A lower bound from an effective Hamiltonian: 6 electrons in 6 orbitals of isopentane with its C5–H15, C5–H16 and C5–H17 bonds stretched to 2.20 Å

Isopentane (C₅H₁₂, SMILES CCC(C)C, with its heavy atoms numbered from the left), with its C5–H15, C5–H16 and C5–H17 bonds stretched from 1.09 to 2.20 Å. We keep 6 electrons in 6 delocalized RHF/6-31G* orbitals, named by their main parts, and freeze the other 36. Filled in the mean field: 1 = s(C5), 2 = σ(H15–C5–H17) + σ(H15–C5–H16), 3 = σ(H15–C5–H17) − σ(H15–C5–H16). Empty: 4 = sp(C5) − s(H15) − s(H16) − s(H17), 5 = σ*(H16–C5–H17), 6 = σ*(C5–H15).
H = Σ h_pq E_pq + ½ Σ (pq|rs) (E_pq E_rs − δ_qr E_ps), where E_pq = a†_p↑ a_q↑ + a†_p↓ a_q↓. It is defined by these rounded integrals, in millihartree, with h_pq = h_qp and (pq|rs) = (qp|rs) = (rs|pq). Any others are small, and are set to zero.
h11 = −2342, h22 = −1730, h33 = −1726, h44 = −1636, h55 = −1841, h66 = −1834, h12 = 22, h14 = −295, h15 = 6, h16 = −21, h24 = 27, h25 = 80, h26 = −277, h35 = 278, h36 = 80, h45 = −1, h46 = 1, h56 = −3
(11|11) = 500, (11|22) = 331, (11|33) = 320, (11|44) = 337, (11|55) = 435, (11|66) = 438, (22|22) = 318, (22|33) = 259, (22|44) = 299, (22|55) = 303, (22|66) = 339, (33|33) = 332, (33|44) = 299, (33|55) = 342, (33|66) = 297, (44|44) = 328, (44|55) = 322, (44|66) = 322, (55|55) = 458, (55|66) = 401, (66|66) = 456
(12|12) = 62, (13|13) = 52, (14|14) = 77, (15|15) = 61, (16|16) = 62, (23|23) = 48, (24|24) = 80, (25|25) = 30, (26|26) = 92, (34|34) = 81, (35|35) = 96, (36|36) = 28, (45|45) = 66, (46|46) = 66, (56|56) = 28
(11|12) = −4, (11|14) = 125, (11|15) = −3, (11|16) = 12, (11|24) = −19, (11|25) = −30, (11|26) = 102, (11|35) = −108, (11|36) = −31, (11|46) = 8, (22|12) = 26, (22|14) = 21, (22|16) = −4, (22|24) = −43, (22|26) = 10, (22|34) = 3, (22|35) = −36, (22|36) = −11, (22|45) = −7, (22|46) = 33, (22|56) = −12, (33|12) = −41, (33|14) = 26, (33|16) = 6, (33|24) = 50, (33|25) = −11, (33|26) = 36, (33|34) = −3, (33|45) = 10, (33|46) = −44, (33|56) = 14, (44|12) = −5, (44|14) = 27, (44|26) = 4, (44|35) = −4, (55|12) = −21, (55|13) = −7, (55|14) = 86, (55|15) = −7, (55|16) = 12, (55|23) = 15, (55|24) = 17, (55|25) = −24, (55|26) = 92, (55|34) = 15, (55|35) = −87, (55|36) = −27, (55|45) = 17, (55|46) = −17, (66|12) = 10, (66|13) = 7, (66|14) = 81, (66|15) = 4, (66|23) = −15, (66|24) = −35, (66|25) = −28, (66|26) = 86, (66|34) = −15, (66|35) = −94, (66|36) = −25, (66|45) = −17, (66|46) = 17
(12|14) = −10, (12|15) = −9, (12|16) = 30, (12|24) = −40, (12|25) = 6, (12|26) = −23, (12|35) = −16, (12|36) = −4, (12|45) = −15, (12|46) = 53, (12|56) = −9, (13|15) = −33, (13|16) = −10, (13|23) = −38, (13|25) = −17, (13|26) = −4, (13|34) = −35, (13|35) = −4, (13|36) = 18, (13|45) = −48, (13|46) = −14, (13|56) = 13, (14|16) = 6, (14|24) = −3, (14|25) = −18, (14|26) = 64, (14|35) = −60, (14|36) = −17, (14|46) = −4, (15|24) = −7, (15|25) = −5, (15|26) = −4, (15|34) = −21, (15|36) = 4, (15|45) = 15, (15|56) = 5, (16|24) = 24, (16|25) = −4, (16|26) = 9, (16|34) = −6, (16|46) = 11, (16|56) = 6, (23|24) = 3, (23|25) = 22, (23|26) = 6, (23|34) = 57, (23|35) = 6, (23|36) = −21, (23|45) = 48, (23|46) = 12, (23|56) = −24, (24|25) = −5, (24|26) = 22, (24|35) = 41, (24|36) = 10, (24|45) = 16, (24|46) = −56, (24|56) = 15, (25|26) = −20, (25|34) = 37, (25|35) = 22, (25|36) = −16, (25|45) = 26, (25|46) = 14, (25|56) = −5, (26|34) = 9, (26|35) = −54, (26|36) = −22, (26|45) = 14, (26|46) = −24, (34|35) = 8, (34|36) = −34, (34|45) = 56, (34|46) = 16, (34|56) = −27, (35|36) = 22, (35|45) = 14, (35|46) = −26, (36|45) = −26, (36|46) = −14, (36|56) = 4, (45|56) = −17, (46|56) = −17

The aim is a lower bound on the lowest singlet level from a small matrix. The search is for the few configurations that have to be treated exactly. The exact low levels and their states were computed first, by diagonalization. No proof relies on them, but they were used to pose the problem, and help to choose where to start, which bounds to try or keep and when to stop. A ket such as |22ud00⟩ is the normalized, spin-adapted configuration with those occupations n1, n2, …, where u and d are single electrons that raise and lower the running spin by ½ (Condon–Shortley phases, creators in orbital order). Numbers are shown rounded, so 0.00 need not be exactly zero, and bounds are rounded outwards. Any number whose inputs aren't all shown comes from unrounded values, and a list of the lowest or largest may stop within a tie.

Setting up
E₁ ≤ E₂ ≤ … are the levels of H on the 175 singlet configurations of 6 electrons.
Measure energies from ⟨222000|H|222000⟩ = 2h11 + 2h22 + 2h33 + (11|11) + (22|22) + (33|33) + 4(11|22) + 4(11|33) + 4(22|33) − 2(12|12) − 2(13|13) − 2(23|23) = −2·2342 − 2·1730 − 2·1726 + 500 + 318 + 332 + 4·331 + 4·320 + 4·259 − 2·62 − 2·52 − 2·48 = −7130. The mean field of |222000⟩, F_pq = h_pq + Σ_r n_r [(pq|rr) − ½(pr|rq)], has F11 = −654, F22 = −342, F33 = −336, F44 = −4, F55 = 132 and F66 = 132, with the rest at most 2 in size.
The lowest diagonal energies:
  |222000⟩ at 0
  ⟨22ud00|H|22ud00⟩ = F44 − F33 − (33|44) + 2(34|34) = −4 + 336 − 299 + 2·81 = 195
  ⟨2u2d00|H|2u2d00⟩ = F44 − F22 − (22|44) + 2(24|24) = −4 + 342 − 299 + 2·80 = 199
  |22u00d⟩ at 227, |2u20d0⟩ at 231, |2ud200⟩ at 270

Round 1
Gershgorin's theorem, with positive weights w, comes from a square (w_g c_f ± w_f c_g)² in the amplitudes of each two coupled configurations. Outside a chosen model space, it puts H above the diagonal matrix G_f = H_ff − R_f/w_f, with R_f = Σ |H_fg| w_g over the others outside. If the model space has m configurations, then by min-max level m + 1 is at least the lowest row G_f.
Take |222000⟩ as the model space. To reach a target t, start at w = 1 and keep raising each weight to the first whole number above R_f/(H_ff − t).
Take the target t = 0.2 H_ff − 1350, the best for the fold below of ten that were tried, each raised by bisection as far as limited weights allow. 64 rows fall short, the worst needing 2872/1841 = 1.6 for |2uu0dd⟩, 2476/1868 = 1.3 for |ud2u0d⟩ and 3057/2066 = 1.5 for |uduudd⟩. The weights settle at 33 for |2uu0dd⟩; 28 for |uduudd⟩; 27 for |22u0d0⟩ and |2u200d⟩; 26 for |2ud0ud⟩, |20u0d2⟩ and |2u002d⟩; 8 to 25 for 167 more. For example:
  |2uu0dd⟩: 614 − (176·26 to |2u002d⟩ + 162·26 to |20u0d2⟩ + 51524 to 83 others)/33 = −1214
Let i and j run over a model space, and on the span of the other configurations let H be at least a diagonal matrix with entries b_f > e. Completing the square in their amplitudes folds them into the effective Hamiltonian M_ij = H_ij − Σ_f H_if H_fj/(b_f − e) (Löwdin's partitioning). As H − e has no more negative eigenvalues than M − e, and M falls as e rises, level k is at least the lesser of e and M's k-th eigenvalue.
Fold into |222000⟩, with b_f = 0.2 H_ff − 1350 and e = −1323. This e is a round value near the best one, which was found numerically. The largest terms:
  |220200⟩: coupling 81; H_ff = 290, b_f − e = 31
  |220020⟩: coupling 96; H_ff = 550, b_f − e = 83
  |2udud0⟩: coupling −78; H_ff = 401.5, b_f − e = 53
  |202200⟩: coupling 80; H_ff = 286, b_f − e = 30
Then:
  M11 = 0 − 80²/30 − 81²/31 − 78²/53 − … = −1324.02
So E₁ ≥ −1324.1.
A configuration with the coupling v to M's eigenvector costs the bound v²/(b_f − e), against a second-order estimate of v²/(H_ff − e). Moving it into the model space should save about the difference, but moving in a low configuration may instead raise every b_f.
Candidates:
  |22u0d0⟩: H_ff = 318, v = 1.4, cost 0.055, estimate 0.001
  |220200⟩: H_ff = 290, v = 81, cost 212, estimate 4.1
  |2udud0⟩: H_ff = 401.5, v = −78, cost 114, estimate 3.5
  |2uu0dd⟩: H_ff = 614, v = −66, cost 45, estimate 2.2
  |202200⟩: H_ff = 286, v = 80, cost 212, estimate 4.0
Moving in each pair, with a new scan of the targets for each:
  |22u0d0⟩ and |220200⟩, with t = 0.2 H_ff − 1310: E₁ ≥ −1289
  |22u0d0⟩ and |2udud0⟩, with t = 0.2 H_ff − 1300: E₁ ≥ −1282
  |22u0d0⟩ and |2uu0dd⟩, with t = 0.2 H_ff − 1270: E₁ ≥ −1270
  |22u0d0⟩ and |202200⟩, with t = 0.2 H_ff − 1310: E₁ ≥ −1292
  |220200⟩ and |2udud0⟩, with t = 0.2 H_ff − 1320: E₁ ≥ −1297
  |220200⟩ and |2uu0dd⟩, with t = 0.2 H_ff − 1280: E₁ ≥ −1261
  |220200⟩ and |202200⟩, with t = 0.2 H_ff − 1330: E₁ ≥ −1305
  |2udud0⟩ and |2uu0dd⟩, with t = 0.2 H_ff − 1280: E₁ ≥ −1268
  |2udud0⟩ and |202200⟩, with t = 0.2 H_ff − 1320: E₁ ≥ −1295
  |2uu0dd⟩ and |202200⟩, with t = 0.2 H_ff − 1290: E₁ ≥ −1271

Round 2
Take |222000⟩, |220200⟩ and |2uu0dd⟩ as the model space.
Take the target t = 0.2 H_ff − 1280. 66 rows fall short, the worst needing 2132/1654 = 1.3 for |u22d00⟩, 2424/1798 = 1.3 for |ud2u0d⟩ and 2935/1996 = 1.5 for |uduudd⟩. The weights settle at 39 for |uduudd⟩; 38 for |2u200d⟩; 37 for |22u0d0⟩ and |u22d00⟩; 36 for |ud2u0d⟩; 35 for |2ud0ud⟩ and |u2dud0⟩; 12 to 34 for 165 more. For example:
  |uduudd⟩: 895 − (124·30 to |ud0u2d⟩ + 105·30 to |u0dud2⟩ + 69881 to 119 others)/39 = −1073
Fold into |222000⟩, |220200⟩ and |2uu0dd⟩, with b_f = 0.2 H_ff − 1280 and e = −1261. The largest terms:
  |22u0d0⟩: couplings 1.4, 79, 49; H_ff = 318, b_f − e = 45
  |220020⟩: couplings 96, 66, −94; H_ff = 550, b_f − e = 91
  |2u2d00⟩: couplings −1.4, −81, 0; H_ff = 199, b_f − e = 21
  |2ud0ud⟩: couplings 70, 0, −113; H_ff = 520, b_f − e = 85
  |202200⟩: couplings 80, 48, 0; H_ff = 286, b_f − e = 38
Then:
  M11 = 0 − 80²/38 − 96²/91 − 78²/61 − … = −947.7
  M22 = 290 − 81²/21 − 79²/45 − 78²/68 − … = −895.3
  M33 = 614 − 176²/175 − 162²/175 − 113²/85 − … = −980.5
  M13 = −65.8 + 96·94/91 + 92·94/91 + 70·113/85 + … = 291.3
  M23 = 0 − 79·49/45 + 66·94/91 + 78·45/68 + … = 27.6
M's lower triangle:
  |222000⟩: −947.7
  |220200⟩: 86.7, −895.33
  |2uu0dd⟩: 291.3, 27.6, −980.5
Its eigenvalues are −1260.3, −918.1 and −645.2. So E₁ ≥ −1261.
The eigenvector for E₁ is (−0.69, 0.11, 0.71). Candidates:
  |22u0d0⟩: H_ff = 318, v = 43, cost 41, estimate 1.2
  |220020⟩: H_ff = 550, v = −125.8, cost 174, estimate 8.7
  |2u200d⟩: H_ff = 319, v = −34, cost 26, estimate 0.73
  |2ud0ud⟩: H_ff = 520, v = −129, cost 195, estimate 9.3
  |202002⟩: H_ff = 550, v = −130.4, cost 187, estimate 9.4
Moving in each pair, with a new scan of the targets for each:
  |22u0d0⟩ and |220020⟩, with t = 0.2 H_ff − 1250: E₁ ≥ −1233
  |22u0d0⟩ and |2u200d⟩, with t = −1210: E₁ ≥ −1244
  |22u0d0⟩ and |2ud0ud⟩, with t = 0.2 H_ff − 1240: E₁ ≥ −1233
  |22u0d0⟩ and |202002⟩, with t = −1220: E₁ ≥ −1251
  |220020⟩ and |2u200d⟩, with t = 0.2 H_ff − 1250: E₁ ≥ −1253
  |220020⟩ and |2ud0ud⟩, with t = 0.2 H_ff − 1250: E₁ ≥ −1231
  |220020⟩ and |202002⟩, with t = 0.2 H_ff − 1260: E₁ ≥ −1239
  |2u200d⟩ and |2ud0ud⟩, with t = 0.2 H_ff − 1240: E₁ ≥ −1230
  |2u200d⟩ and |202002⟩, with t = 0.2 H_ff − 1250: E₁ ≥ −1236
  |2ud0ud⟩ and |202002⟩, with t = 0.2 H_ff − 1250: E₁ ≥ −1229

Round 3
Take |222000⟩, |220200⟩, |2uu0dd⟩, |2ud0ud⟩ and |202002⟩ as the model space.
Take the target t = 0.2 H_ff − 1250. 66 rows fall short, the worst needing 2132/1624 = 1.3 for |u22d00⟩, 2364/1768 = 1.3 for |ud2u0d⟩ and 2933/1966 = 1.5 for |uduudd⟩. The weights settle at 38 for |uduudd⟩; 37 for |u22d00⟩; 35 for |22u0d0⟩ and |ud2u0d⟩; 34 for |2u200d⟩ and |u2dud0⟩; 12 to 33 for 164 more. For example:
  |uduudd⟩: 895 − (124·29 to |ud0u2d⟩ + 105·28 to |u0dud2⟩ + 68009 to 118 others)/38 = −1067
Fold into |222000⟩, |220200⟩, |2uu0dd⟩, |2ud0ud⟩ and |202002⟩, with b_f = 0.2 H_ff − 1250 and e = −1229. The largest terms:
  |22u0d0⟩: couplings 1.4, 79, 49, −51, 0; H_ff = 318, b_f − e = 43
  |220020⟩: couplings 96, 66, −94, 6, 0; H_ff = 550, b_f − e = 89
  |2u2d00⟩: couplings −1.4, −81, 0, 37, −34; H_ff = 199, b_f − e = 19
  |2u200d⟩: couplings 0, 0, −48, 53, 107; H_ff = 319, b_f − e = 43
  |202200⟩: couplings 80, 48, 0, 0, 66; H_ff = 286, b_f − e = 36
  |20u0d2⟩: couplings 0, 0, 162, −71, −137; H_ff = 970, b_f − e = 173
Then:
  M11 = 0 − 80²/36 − 96²/89 − 78²/59 − … = −820.2
  M22 = 290 − 81²/19 − 79²/43 − 78²/66 − … = −954.7
  M33 = 614 − 176²/173 − 162²/173 − 94²/89 − … = −762.2
  M44 = 520 − 37²/19 − 53²/43 − 87²/115 − … = −354.5
  M25 = 0 − 81·34/19 − 48·66/36 − 92·81/133 + … = −340.0
M's lower triangle:
  |222000⟩: −820.2
  |220200⟩: 84.3, −954.7
  |2uu0dd⟩: 106.0, 26.8, −762.2
  |2ud0ud⟩: 21.8, 183.1, 215.2, −354.5
  |202002⟩: −108.6, −340.0, 209.8, −100.7, −590.0
Its eigenvalues are −1202.8, −1019.7, −751.9, −353.9 and −153.2. So E₁ ≥ −1229.

A trial state for E₁
Let ψ be the normalized lowest state in a trial space of selected configurations, with the mean μ (an upper bound), the residual r = (H − μ)ψ and the variance σ² = |r|². Select |222000⟩, |220200⟩, |2uu0dd⟩, |2ud0ud⟩ and |202002⟩. Then μ = −44.58 and σ² = 69600. Here ψ = 0.96|222000⟩ − 0.23|220200⟩ − 0.14|202002⟩ − 0.11|2ud0ud⟩ + 0.06|2uu0dd⟩.

Result
So E₁ lies in [−1229, −44.5], a window of 1184.5. Diagonalization gives E₁ = −170.2 and E₂ = −69 (computed).

A second case: 6 electrons in a triplet, with the same Hamiltonian

The aim is a lower bound on the lowest triplet level from a small matrix. The search is for the few configurations that have to be treated exactly. Again the exact levels and states were used to pose the problem, and help to choose where to start, which bounds to try or keep and when to stop.

Setting up
E₁ ≤ E₂ ≤ … are the levels of H on the 189 triplet configurations of 6 electrons.
Measure energies from ⟨22uu00|H|22uu00⟩ = −7097. The mean field of |22uu00⟩ has F11 = −649.5, F22 = −318, F33 = −243.5, F44 = −98.5, F55 = 127, F66 = 138, F12 = 18.5, F14 = −31, F24 = −22.5, F26 = −14.5, F35 = −31, F36 = −8 and F46 = 28, with the rest at most 7 in size.
The lowest diagonal energies:
  |22uu00⟩ at 0
  ⟨2u2u00|H|2u2u00⟩ = F33 − F22 + ½(33|33) − (22|33) + ½(23|23) − ½(24|24) + ½(34|34) = −243.5 + 318 + ½·332 − 259 + ½·48 − ½·80 + ½·81 = 6
  ⟨22u0u0|H|22u0u0⟩ = F55 − F44 + ½(44|44) − (44|55) + ½(34|34) − ½(35|35) + ½(45|45) = 127 + 98.5 + ½·328 − 322 + ½·81 − ½·96 + ½·66 = 93
  |2u200u⟩ at 102

Round 1
Take |22uu00⟩ as the model space.
Take the target t = 0.2 H_ff − 1190, the best for the fold below of ten that were tried, each raised by bisection as far as limited weights allow. 73 rows fall short, the worst needing 1542/1195 = 1.3 for |2u2u00⟩, 2544/1705 = 1.5 for |uududu⟩ and 2339/1794 = 1.3 for |uduudu⟩. The weights settle at 31 for |uududu⟩; 30 for |22u0u0⟩; 29 for |2u2u00⟩, |2u200u⟩, |2ud0uu⟩ and |2uu0du⟩; 28 for |u22u00⟩; 10 to 27 for 181 more. For example:
  |uududu⟩: 644 − (93·21 to |uu0d2u⟩ + 60·29 to |2uu0du⟩ + 48405 to 156 others)/31 = −1037
Fold into |22uu00⟩, with b_f = 0.2 H_ff − 1190 and e = −1192. This e is a round value near the best one, which was found numerically. The largest terms:
  |22u00u⟩: coupling 45; H_ff = 138, b_f − e = 30
  |2u20u0⟩: coupling −48; H_ff = 138, b_f − e = 30
  |2uuu0d⟩: coupling −61; H_ff = 254, b_f − e = 53
  |20uu02⟩: coupling 92; H_ff = 514, b_f − e = 105
Then:
  M11 = 0 − 92²/105 − 48²/30 − 61²/53 − … = −775.7
So E₁ ≥ −1192.
Candidates:
  |22u0u0⟩: H_ff = 93, v = −8, cost 3.1, estimate 0.050
  |2u2u00⟩: H_ff = 6, v = 0, cost 0, estimate 0
  |2u20u0⟩: H_ff = 138, v = −48, cost 78, estimate 1.7
  |20uu02⟩: H_ff = 514, v = 92, cost 81, estimate 5.0
Moving in each one, with a new scan of the targets for each:
  |22u0u0⟩, with t = 0.2 H_ff − 1170: E₁ ≥ −1173
  |2u2u00⟩, with t = 0.2 H_ff − 1170: E₁ ≥ −1160
  |2u20u0⟩, with t = 0.2 H_ff − 1170: E₁ ≥ −1169
  |20uu02⟩, with t = 0.2 H_ff − 1180: E₁ ≥ −1180

Round 2
Take |22uu00⟩ and |2u2u00⟩ as the model space.
Take the target t = 0.2 H_ff − 1170. 76 rows fall short, the worst needing 2172/1683 = 1.3 for |uduuud⟩, 2541/1685 = 1.5 for |uududu⟩ and 2338/1774 = 1.3 for |uduudu⟩. The weights settle at 38 for |uududu⟩; 37 for |2ud0uu⟩; 36 for |22u0u0⟩; 35 for |2u200u⟩, |u22u00⟩ and |2uu0du⟩; 34 for |uduudu⟩; 13 to 33 for 180 more. For example:
  |uududu⟩: 644 − (93·26 to |uu0d2u⟩ + 60·35 to |2uu0du⟩ + 59458 to 155 others)/38 = −1040
Fold into |22uu00⟩ and |2u2u00⟩, with b_f = 0.2 H_ff − 1170 and e = −1160. The largest terms:
  |22u0u0⟩: couplings −8, −48; H_ff = 93, b_f − e = 8.6
  |22u00u⟩: couplings 45, −12; H_ff = 138, b_f − e = 18
  |2u20u0⟩: couplings −48, 9; H_ff = 138, b_f − e = 18
  |2u200u⟩: couplings −12, −32; H_ff = 102, b_f − e = 10
  |2uuud0⟩: couplings 21, −64; H_ff = 253, b_f − e = 41
Then:
  M11 = 0 − 48²/18 − 45²/18 − 61²/41 − … = −1003.5
  M22 = 6 − 48²/8.6 − 96²/92 − 64²/41 − … = −1119.2
  M12 = 0 − 8·48/8.6 − 12·32/10 + 21·64/41 + … = −22.7
M's lower triangle:
  |22uu00⟩: −1003.5
  |2u2u00⟩: −22.7, −1119.2
Its eigenvalues are −1123.5 and −999.2. So E₁ ≥ −1160.
The eigenvector for E₁ is (0.19, 0.98). Candidates:
  |22u0u0⟩: H_ff = 93, v = −49, cost 275, estimate 1.9
  |2u200u⟩: H_ff = 102, v = −33.7, cost 109, estimate 0.90
  |2u0u20⟩: H_ff = 511, v = 90.2, cost 88, estimate 4.9
Moving in each pair, with a new scan of the targets for each:
  |22u0u0⟩ and |2u200u⟩, with t = 0.2 H_ff − 1150: E₁ ≥ −1136
  |22u0u0⟩ and |2u0u20⟩, with t = 0.2 H_ff − 1150: E₁ ≥ −1137
  |2u200u⟩ and |2u0u20⟩, with t = −1140: E₁ ≥ −1142

Round 3
Take |22uu00⟩, |2u2u00⟩, |22u0u0⟩ and |2u200u⟩ as the model space.
Take the target t = 0.2 H_ff − 1150. 75 rows fall short, the worst needing 2100/1663 = 1.3 for |uduuud⟩, 2483/1665 = 1.5 for |uududu⟩ and 2260/1754 = 1.3 for |uduudu⟩. The weights settle at 29 for |uududu⟩; 26 for |2ud0uu⟩ and |2uu0du⟩; 10 to 25 for 182 more. For example:
  |uududu⟩: 644 − (93·20 to |uu0d2u⟩ + 60·26 to |2uu0du⟩ + 44148 to 153 others)/29 = −996
Fold into |22uu00⟩, |2u2u00⟩, |22u0u0⟩ and |2u200u⟩, with b_f = 0.2 H_ff − 1150 and e = −1136. The largest terms:
  |22u00u⟩: couplings 45, −12, −15, 15; H_ff = 138, b_f − e = 14
  |2u20u0⟩: couplings −48, 9, −15, 11; H_ff = 138, b_f − e = 14
  |2uuud0⟩: couplings 21, −64, 30, 30; H_ff = 253, b_f − e = 37
  |2uduu0⟩: couplings −7.1, −32, 83, 0.71; H_ff = 236.5, b_f − e = 33
  |2u020u⟩: couplings 10, 34, 0, 81; H_ff = 356, b_f − e = 57
  |20u2u0⟩: couplings 5, 37, 80, 0; H_ff = 334, b_f − e = 53
Then:
  M11 = 0 − 48²/14 − 45²/14 − 61²/37 − … = −1106.1
  M22 = 6 − 64²/37 − 96²/88 − 50²/36 − … = −808.1
  M33 = 93 − 83²/33 − 80²/53 − 92²/135 − … = −809.2
  M44 = 102 − 81²/57 − 57²/40 − 96²/137 − … = −706.5
  M12 = 0 + 45·12/14 + 21·64/37 − 61·20/37 + … = 75.4
M's lower triangle:
  |22uu00⟩: −1106.13
  |2u2u00⟩: 75.4, −808.13
  |22u0u0⟩: −2.7, −8.6, −809.24
  |2u200u⟩: −16.4, −4.33, 76.05, −706.45
Its eigenvalues are −1124.7, −849.8, −790.9 and −664.6. So E₁ ≥ −1136.

A trial state for E₁
Select |22uu00⟩, |2u2u00⟩, |22u0u0⟩ and |2u200u⟩. Then μ = −19.99 and σ² = 59800. Here ψ = 0.88|2u2u00⟩ + 0.35|22u0u0⟩ + 0.25|22uu00⟩ + 0.19|2u200u⟩.

Result
So E₁ lies in [−1136, −19.9], a window of 1116.1. Diagonalization gives E₁ = −146.4 and E₂ = −143 (computed).